Boundary terms in a cluster bound for the extended Hubbard model of polydendralene

An infinite chain of C2H2 units is modelled by one π orbital on each of the sites A, B (carbon). Each cell's bonds, with the far end's cell offset in brackets, are of two types:
  α: A–B, with t = 2.6
  β: A–A(1), with t = 2.2
Coordination numbers are 3 for A, and 1 for B.

  H = Σ_bonds [−t T_ij + V q_i q_j] + Σ_sites (U/2) q_i²,

with T_ij = Σ_σ (c†_iσ c_jσ + h.c.) and q_i = n_i − 1. Here V = 3 and U = 8. Energies are in eV. There is n = 1 electron per site, and e is the ground-state energy per site.

Take the cluster A0 B0 A1 B1 A2, with sites numbered 1 to 5 in that order. Sites are named by position, so B1 is site B of cell 1. Which equalities between the means of equivalent operators raise its lower bound on e most, once the weights of H's own terms are optimized?

Bounds are rounded outwards (lower ones down, upper ones up). Gaps and percentages come from the printed numbers.

Averaging a ground state over the lattice's symmetries keeps its energy and gives equivalent terms equal means. So if a cluster operator h has the same total coefficient, for each type of term, as one cell of H, then 2e = ⟨h⟩, which is at least the lowest level λ of h over all sectors of particle number and Sᶻ. Particle–hole symmetry makes a chemical potential unnecessary. A cluster's means refer to the lowest state of h, or to a mixture if there are several. The cluster has the bonds α 12 34, β 13 35. Equal weights give
  h = −1.3(T_12 + T_34) − 1.1(T_13 + T_35) + (4/3)(q_1² + q_3² + q_5²) + 2(q_2² + q_4²) + 1.5(q_1 q_2 + q_1 q_3 + q_3 q_4 + q_3 q_5),
and e ≥ −2.3448. The largest sector has 100 states. Some of the means that should agree are (uncertified)
  q_1² 0.373, q_3² 0.427, q_5² 0.235;
  q_2² 0.340, q_4² 0.231;
  T_12 1.791, T_34 1.286;
  q_1 q_2 −0.317, q_3 q_4 −0.187;
  T_13 0.605, T_35 1.236;
  q_1 q_3 −0.098, q_3 q_5 −0.189.
The optimized weights round to
  h = −0.18 T_12 − 2.42 T_34 − 1.13 T_13 − 1.07 T_35 + 0.09 q_1² + 3.86 q_3² + 0.05 q_5² + 0.21 q_2² + 3.79 q_4² − 0.11 q_1 q_2 + 3.11 q_3 q_4 + 1.56 q_1 q_3 + 1.44 q_3 q_5.
With 0, 1, 2, … electrons the lowest levels are about 14.00, 2.51, −3.71, −3.91, −4.032, −4.033, −4.032, −3.91, −3.71, 2.51, 14.00. The proved minimum gives e ≥ −4.0330/2 = −2.0165. A separate certificate, not shown, has less rounded coefficients, and its own minimum over all particle numbers gives −2.0164.

Upper bounds come from trial states. Uncorrelated sites, filled at random so as to minimize just the on-site terms, have energy 0. A Hartree–Fock state in a doubled cell (local spins up to 0.27, hardly any net spin) gives e ≤ −1.7180. Matrix-product states of bond dimension 16, 40 and 100 give e ≤ −1.9677, −1.9696 and −1.9697. A gap is the distance from a lower bound to −1.9697, relative to the energy 1.9697 gained over the uncorrelated sites.

If operators F and G are equivalent in the lattice, a multiple of F − G may be added to h, and the best one forces ⟨F⟩ = ⟨G⟩. We write S_i for the spin at i, P_ij = c†_i↑ c†_i↓ c_j↓ c_j↑ + h.c., X_ij = Σ_σ (c†_iσ c_jσ + h.c.)(n_i,−σ − ½), S_ij = ½ c†_i σ c_j + h.c. (σ being the Pauli matrices) and R_kij = c†_k↑ c†_k↓ (c_i↓ c_j↑ + c_j↓ c_i↑) + h.c. For the five types of operator whose means disagree most, among simple ones on up to three orbitals, imposing just the most violated relation gives
  X_54 − X_32, with mean 0.091: e ≥ −2.0061;
  X_15 − X_51, with mean 0.089: e ≥ −2.0137;
  S_2·S_14 − S_4·S_23, with mean 0.075: e ≥ −2.0122;
  q_3² T_24 − q_1² T_24, with mean 0.050: e ≥ −2.0125;
  R_123 − R_345, with mean 0.048: e ≥ −2.0101.
Each step below makes such trials and keeps the best, reoptimizing all coefficients. An arrow is a translation, and ~ another symmetry.
step | F | G | their sites | ⟨F⟩, ⟨G⟩ before | both after | lower bound | its rise as a share of the starting gap
1 | X_54 | X_32 | A2 B1 → A1 B0 | 0.136, 0.045 | 0.071 | −2.0061 | 22%
2 | X_14 | X_32 | A0 B1 ~ A1 B0 | 0.116, 0.071 | 0.081 | −2.0019 | 9.0%
3 | X_41 | X_23 | B1 A0 ~ B0 A1 | 0.059, 0.035 | 0.050 | −2.0005 | 3.0%
4 | R_123 | R_345 | A0 B0 A1 → A1 B1 A2 | 0.258, 0.234 | 0.243 | −1.9986 | 4.1%
5 | X_51 | X_15 | A2 A0 ~ A0 A2 | 0.001, −0.035 | −0.030 | −1.9983 | 0.6%
6 | q_3 T_14 | q_1 T_23 | A1 A0 B1 ~ A0 B0 A1 | −0.227, −0.235 | −0.229 | −1.9975 | 1.7%
7 | S_1·S_23 | S_3·S_14 | A0 B0 A1 ~ A1 A0 B1 | −0.167, −0.172 | −0.169 | −1.9971 | 0.9%
8 | P_13 | P_35 | A0 A1 → A1 A2 | 0.054, 0.050 | 0.052 | −1.9970 | 0.2%
9 | q_5 T_14 | q_1 T_45 | A2 A0 B1 ~ A0 B1 A2 | 0.032, 0.025 | 0.028 | −1.9968 | 0.4%

Optimizing the weights of H's terms imposes 7 relations and gives −2.0164. Whole families, with Y_ij = Σ_σ (c†_iσ c_jσ + h.c.)(n_i,−σ − n_j,−σ)², add to that:
family | more relations | lower bound | share of that gap closed
+ X_ij | 5 | −2.0004 | 34%
+ q_k² S_i·S_j | 11 | −2.0010 | 33%
+ q_k² T_ij | 7 | −2.0056 | 23%
+ S_i·S_j | 4 | −2.0083 | 17%
+ P_ij | 4 | −2.0091 | 16%
+ R_kij | 4 | −2.0094 | 15%
+ S_k·S_ij | 4 | −2.0094 | 15%
+ q_i q_j | 2 | −2.0095 | 15%
+ Y_ij | 2 | −2.0121 | 9.2%
+ q_k T_ij | 4 | −2.0142 | 4.7%
+ q_i² q_j² | 4 | −2.0146 | 3.9%
+ the families on up to two orbitals together | 21 | −1.9981 | 39%
+ the families on up to three orbitals together | 51 | −1.9958 | 44%
The first eight families' largest mismatches at the optimized weights are X_54 0.136 against X_32 0.045; q_5² S_3·S_4 −0.109 against q_3² S_1·S_2 −0.135; q_3² T_24 −0.184 against q_1² T_24 −0.234; S_4·S_5 0.079 against S_2·S_3 0.041; P_23 −0.003 against P_45 −0.021; R_123 0.284 against R_345 0.236; S_2·S_14 0.254 against S_4·S_23 0.179; q_2 q_3 0.033 against q_4 q_5 0.003.
The last row took 2 s from a warm start, and the nine chosen relations reach 95% of its gain over their starting point.

The gap 0.0261 of the best bound splits among the terms of H by the difference of their uncertified means:
term | coefficient per site | mean in the bound | in the best trial state | part of the gap
q_i² on A | 2 | 0.3644 | 0.3525 | −0.0238
q_i² on B | 2 | 0.2806 | 0.2917 | 0.0222
T_ij on α bonds | −1.3 | 1.5830 | 1.6425 | −0.0774
q_i q_j on α bonds | 1.5 | −0.2429 | −0.2539 | −0.0165
T_ij on β bonds | −1.1 | 0.6534 | 0.5714 | 0.0902
q_i q_j on β bonds | 1.5 | −0.0965 | −0.0756 | 0.0314

Result: −1.9958 ≤ e ≤ −1.9697 eV, a gap of 1.3%. The lower bound comes from adding the families on up to three orbitals together, by a separate certificate that is not shown. The best mean-field energy found, −1.7180, is too high by 0.2517 to 0.2778.